Weighted clusters for the SU(4) Heisenberg model on the Kekulé honeycomb lattice, J = (0.5, 1)

SU(4) spins, each with four colours, sit on the infinite Kekulé honeycomb lattice. Its 2D cell has six sites (A1 to A6), and A6(0,−1) is A6 shifted by (0,−1) cells. Each cell's nine bonds form two symmetry classes:
class 1, J₁ = 0.5: A1–A2, A1–A4, A2–A3, A3–A6, A4–A5, A5–A6 (making hexagons)
class 2, J₂ = 1: A1–A6(0,−1), A2–A5(1,−1), A3–A4(1,0) (making dimers)
H = Σ J Pᵢⱼ counts each bond once. Pᵢⱼ swaps two sites' colours. Bound the ground-state energy per site, e.

Bounds are rounded outwards (lower ones down, upper ones up). Gaps and percentages come from the printed numbers.

Let p₁, p₂ be the means of ⟨P⟩ over each class. Then e = 0.5 p₁ + 0.5 p₂. The contents of Young diagrams with at most four rows show p₁ ≥ −1 on a bond and p₂ ≥ −1 on a bond. Multiplying by 0.5 and 0.5 and summing gives e ≥ −1.0000.

Any state bounds e from above. These repeat a unit along the given cell vectors, perhaps with commuting or disjoint gates on top, so that interval arithmetic can evaluate them on the infinite lattice.
optimized unit | repeated by | e ≤
six unentangled spins | (1,0) (0,1) | 10⁻⁶
three 8-site clusters | (2,−2) (1,1) | −0.5593
three 8-site clusters joined by nine 2-site gates | (2,−4) (1,0) | −0.5684

For Anderson's cluster bound, spread one cell's total couplings, 3 for p₁ and 3 for p₂, over the matching terms in a cluster, to make an operator W. Averaged over its symmetry copies, ⟨W⟩ = 6e in the ground state, so e ≥ λ/6 for its lowest eigenvalue λ. The weights can be tuned, and other terms added with weights that cancel over equivalent places, since neither changes that average. These are five of 32 clusters tried with tuned weights, each the best trade-off of bound and simplicity in its size range, except IV, picked as a weaker contrast:
I, a class-2 bond with three of its four neighbours: A1, A6(0,−1), A4, A2, A5(0,−1)
II, a hexagon: A1, A4, A3(−1,0), A2(−1,0), A5(0,−1), A6(0,−1)
III, A1 with its three neighbours and four further sites: A1, A6(0,−1), A2, A4, A3(−1,0), A5(1,−1), A3(0,−1), A5(0,−1)
IV, A1 with its three neighbours and four further sites: A1, A6(0,−1), A2, A4, A3, A5, A6, A1(0,1)
V, a class-2 bond with its four neighbours and four further sites: A1, A6(0,−1), A2, A4, A3(0,−1), A5(0,−1), A2(−1,0), A3(−1,0), A4(1,−1), A5(1,−1)

The table has certified lower bounds on e, with the number of free weights in brackets. The gap is from a row's best bound to the best trial state's energy, relative to 0.8184, that state's depth below the infinite-temperature energy 0.25.
cluster | sites | bonds by class | equal weights | tuned weights | added pair terms | added three-site terms | gap | seconds
I | 5 | 3+1 | −0.8678 | −0.8616 (2) | −0.8616 (4) | −0.8616 (8) | 36% | 0.2
II | 6 | 3+3 | −0.7676 | none free | none free | none free | 24% | <0.1
III | 8 | 4+3 | −0.8020 | −0.7471 (2) | −0.7357 (7) | −0.7341 (17) | 20% | 0.7
IV | 8 | 6+2 | −0.8827 | −0.8825 (1) | −0.8720 (3) | −0.8720 (6) | 37% | 0.3
V | 10 | 6+5 | −0.7478 | −0.7338 (2) | −0.7319 (5) | not run | 20% | 3
On V, tuned weights close 7.8% of the gap from −0.7478 and added pair terms 1.1%. The 6 sites of II beat the 8 of IV by 0.1044.

Number the sites of V from 1 to 10. Each row's terms share its weight evenly.
for | terms | equal weight | mean in a ground state of that W | tuned weight
p₁ | 1–3, 1–4, 2–5, 2–6 | 2 | −0.728 | 2.8
p₁ | 7–8, 9–10 | 1 | −0.723 | 0.2
p₂ | 1–2 | 0.6 | −0.613 | 1.6
p₂ | 3–10, 4–8, 5–9, 6–7 | 2.4 | −0.808 | 1.4
Equal weights let p₂ be −0.808 on 3–10 but −0.613 on the equivalent 1–2. Tuning gives these two terms the weights 0.35 and 1.6, and both means become −0.775 in a mixture of the tuned W's lowest states. For the Young diagrams [3,3,2,2], [3,3,3,1], [4,2,2,2], [4,3,2,1], [4,4,1,1], W's lowest levels are −4.4034, −4.3528, −4.2912, −4.2059, −4.1622, and no other sector goes below the least of them. With these rounded weights, interval Cholesky factorization proves W ≥ −4.4035, so e ≥ −0.7340. The table's −0.7338 comes from a separate certificate, with the weights tuned to seven decimals.

That optimum still tells apart operators that the lattice makes equivalent. Added terms equalize the set below, the best of up to four tried, using two of the three further free weights.
added terms | mean beforehand | weight
P on 1–5, 1–6, 2–3, 2–4 | −0.107 | −0.3
P on 1–8, 1–10, 2–7, 2–9 | −0.034 | 0.3
P on 3–9, 4–7, 5–10, 6–8 | −0.082 | 0
The four earlier weights are now 2.8, 0.2, 2, 1. With this rounding, W ≥ −4.3929, so e ≥ −0.7322, a gain of 0.0018. The table's −0.7319 comes from a separate certificate, with all five free weights tuned to seven decimals.

The best lower bound is the table's entry for V with added pair terms, whose certificate isn't printed. So −0.7319 ≤ e ≤ −0.5684, which is 0.5684 to 0.7319 below the unentangled state's 0.
uncertified mean | optimum of cluster V | best trial state | difference × coefficient in e
p₁ | −0.7038 | −0.2661 | 0.2189
p₂ | −0.7599 | −0.8707 | −0.0554
The last column adds up to 0.1635, which is cluster V's gap.

Retuning cluster III, without added terms, at other values of J₁ gives these bounds, beside its uncertified means:
J₁ | e ≥ | p₁ | p₂
−0.1 | −0.5523 | 0.55 | −1.00
0.1 | −0.5373 | −0.41 | −0.99
0.3 | −0.6315 | −0.53 | −0.95
0.7 | −0.8957 | −0.78 | −0.70
0.9 | −1.0575 | −0.84 | −0.61
1.3 | −1.4077 | −0.91 | −0.45
Used as a trial state at another J₁, the original ground state has energy e + (p₁)(J₁ − 0.5), which can't be below that row's bound. Since e ≤ −0.5684, J₁ = 0.1 gives p₁ ≤ (−0.5373 + 0.5684)/(−0.4) ≤ −0.077.